Consistent marginals for the Kitaev ladder in a field

Each cell n ∈ ℤ has two spins ½, with Pauli matrices (Xₙ, Yₙ, Zₙ) and (X′ₙ, Y′ₙ, Z′ₙ), and

H = Σₙ [−X′ₙXₙ₊₁ − YₙY′ₙ₊₁ + 0.5 ZₙZ′ₙ − 0.25 (Zₙ + Z′ₙ)].

Bound the ground-state energy per cell, e, by requiring a cluster's density matrix to look translation invariant.

Gaps and percentages come from the printed, rounded numbers, unless stated otherwise.

On the consecutive sites 1, 1′, 2, 2′, 3, 3′, 4 (written 1…4), sharing each term equally among its copies gives

K = −(1/3) (X′₁X₂ + X′₂X₃ + X′₃X₄) − (1/2) (Y₁Y′₂ + Y₂Y′₃) + (1/6) (Z₁Z′₁ + Z₂Z′₂ + Z₃Z′₃) − (1/16) (Z₁ + Z₂ + Z₃ + Z₄) − (1/12) (Z′₁ + Z′₂ + Z′₃),

whose translates add up to H. The sectors of K begin at −1.580 for even parity of the number of steps down from all spins up and −1.6085 for odd. So e ≥ −1.6085 (bounds are verified and rounded outwards). Averaged over translations, the true state has the same reduced density matrix (marginal) on sites 1…3 and on 2…4, and minimizing ⟨K⟩ under that condition raises the bound to −1.5312. To see what matters, each row below requires one more operator to have the same mean on all its copies in the cluster. Each was picked for its gain and simplicity, from up to 13 tried at that step.

operator | copies' means in the previous optimal density matrix | e ≥ | part of the full gain so far | lost if only this row is dropped (from unrounded values)
Zₙ | −0.04, 0.15, 0.56, 0.59 | −1.5809 | 36% | 29%
YₙY′ₙ₊₁ | 0.76, 0.59 | −1.5703 | 49% | 4%
ZₙZ′ₙ | −0.49, −0.19, −0.27 | −1.5572 | 66% | 29%
Z′ₙ | 0.29, 0.01, 0.05 | −1.5438 | 84% | 10%
X′ₙXₙ₊₁ | 0.634, 0.676, 0.673 | −1.5390 | 90% | 2%
ZₙY′ₙYₙ₊₁ | −0.14, −0.07, 0.47 | −1.5384 | 91% | 0.7%

The multipliers of these conditions add terms that cancel between translates. Rounded, they give the certificate

K′ = −0.48 X′₁X₂ − 0.17 X′₂X₃ − 0.35 X′₃X₄ − 0.17 Y₁Y′₂ − 0.83 Y₂Y′₃ + 0.02 Z₁Z′₁ + 0.31 Z₂Z′₂ + 0.17 Z₃Z′₃ − 0.01 Z₁ − 0.19 Z₂ − 0.04 Z₃ − 0.01 Z₄ − 0.01 Z′₁ − 0.12 Z′₂ − 0.12 Z′₃.

The multiplier of ZₙY′ₙYₙ₊₁ rounds to zero. The sectors of K′ begin at −1.539 for even parity and −1.5426 for odd. So e ≥ −1.5426. The last row's −1.5384 uses the multipliers before rounding, and the full −1.5312 uses all the conditions, in separate certificates.

Matrix-product states of bond dimension χ give e ≤ −1.231 (χ = 2), −1.387 (χ = 4), −1.419 (χ = 8), −1.422 (χ = 16) and −1.424 (χ = 32). The best product state found has −1.042, so the correlation energy is about 0.382. The table's three lower bounds impose no condition, equal means for the terms of H, and equal marginals. The gap from the third to −1.424 is given relative to the correlation energy.

best cluster tried of each length | states | no condition | terms of H | marginals | gap | time
1…2′ | 16 | −2.099 | −2.099 | −2.099 | 177% | 0.03 s
1…3 | 32 | −1.805 | −1.608 | −1.602 | 47% | 0.03 s
1…3′ | 64 | −1.633 | −1.542 | −1.539 | 30% | 0.05 s
1…4 | 128 | −1.6085 | −1.5390 | −1.5312 | 28% | 0.1 s
1…4′ | 256 | −1.621 | −1.537 | −1.5312 | 28% | 1 s

Hence −1.5312 ≤ e ≤ −1.424. The lower bound comes from the marginals on sites 1…4, by a separate certificate that is not printed. On sites 1…4′, operators outside H close 5% of the gap left at −1.537.

uncertified mean | optimum on 7 spins | on 8 | trial state
X′ₙXₙ₊₁ | 0.664 | 0.664 | 0.592
YₙY′ₙ₊₁ | 0.664 | 0.664 | 0.592
ZₙZ′ₙ | −0.254 | −0.254 | −0.380
Zₙ | 0.153 | 0.153 | 0.101
Z′ₙ | 0.153 | 0.153 | 0.101
ZₙY′ₙYₙ₊₁ | −0.140 | −0.140 | −0.086

The optimum has entropy 0.98 bits on sites 1…4 but 2.31 on 1…3, a drop that no translation-invariant state can have. On 1…4′ the drop is 1.9 bits.

With coefficient g on O = Zₙ + Z′ₙ, equal marginals within sites 1…4 and freshly optimized trial states with χ ≤ 16 give:

g | e ≥ | e ≤ | product state | gap | ⟨O⟩ at the optimum | in the trial state
−0.125 | −1.506 | −1.407 | −1.010 | 25% | 0.107 | 0.075
−0.25 | −1.5312 | −1.422 | −1.042 | 29% | 0.306 | 0.185
−0.375 | −1.583 | −1.470 | −1.094 | 30% | 0.514 | 0.615
−0.5 | −1.659 | −1.561 | −1.167 | 25% | 0.704 | 0.833
−0.75 | −1.880 | −1.813 | −1.375 | 15% | 1.049 | 1.165